Proving the ground-state spin of a seven-site cluster with 10 bonds as a site energy varies

The seven sites have one orbital each, and the 10 bonds are 1–2–3–4, 1–5, 1–6, 1–7, 2–4, 2–5, 2–6 and 2–7. The Hamiltonian is H = −t Σ hᵢⱼ + Σ εᵢnᵢ + U Σ nᵢ↑nᵢ↓, where hᵢⱼ = Σσ (c†ᵢσ cⱼσ + h.c.) hops along a bond. Here t = 1 and U = 12, so energies are in units of t. The site energy εᵢ is 3 on site 2, and 0 elsewhere.

Let H(λ) be this Hamiltonian with the energy of site 2 raised by λ. E(S) is the finite model's lowest energy with seven electrons and total spin S. Which spin is lowest at each point of 2 ≤ λ ≤ 5?

Lower bounds are rounded down, intervals where the spin is proved are rounded inwards, and those that contain a crossing outwards. Percentages come from the printed intervals.

Values on a grid prove nothing in between, but each E is a minimum of functions linear in λ, and so is concave. It therefore lies above the chord through any two lower bounds, between their points, and below the straight line ⟨H(λ)⟩ of any one trial state, whose slope is that state's occupation of the shifted sites. The lower bounds below come from verified Cholesky factorizations (the numbers of multiplets are 784 for S = 1/2 and 392 for S = 3/2; 0.9 s in all), and the lines from the lowest state at each point, rounded upwards.

λ | E(1/2) ≥ | line above E(1/2) | E(3/2) ≥ | line above E(3/2) | other spins ≥
2 | 3.1947 | 1.2788 + 0.9581λ | 3.2501 | 1.3981 + 0.9261λ | 3.5477
3.4 | 4.5181 | 1.3537 + 0.9308λ | 4.5194 | 1.5129 + 0.8844λ | 4.7412
3.5 | 4.6111 | 1.362 + 0.9284λ | 4.6077 | 1.5257 + 0.8806λ | 4.8231
5 | 5.9706 | 1.5695 + 0.8803λ | 5.8782 | 1.8404 + 0.8076λ | 5.9840

The lines above E(3/2) from λ = 3.5 and 5 meet at λ ≈ 4.31096, at a height of 5.3219. The nearest rival chord, under E(1/2), is at 5.3461 there and clears both ends too, so S = 3/2 on that whole interval. Between λ = 3.5 and 3.4, the chord under E(1/2) minus the line 1.5257 + 0.8806λ above E(3/2) goes from 0.0033 to −0.00164, which gives S = 3/2 from 3.5 down to 3.434. The points were chosen one at a time, each near the middle of a long stretch that was still open. Using every interval's chords and the lines from its two ends, they decide this much:

point added | proved | share of the range left open
2 and 5 | S = 1/2 on (2, 2.67); S = 3/2 on (4.22, 5) | 52%
3.5 | S = 1/2 on (2, 3.34); S = 3/2 on (3.45, 5) | 3.7%
3.4 | S = 1/2 on (2, 3.42); S = 3/2 on (3.434, 5) | 0.47%

The doublet and the quartet cross somewhere in 3.420 ≤ λ ≤ 3.434. At λ = 3.4 their lines' slopes are 0.9308 and 0.8844, so raising λ favours the quartet.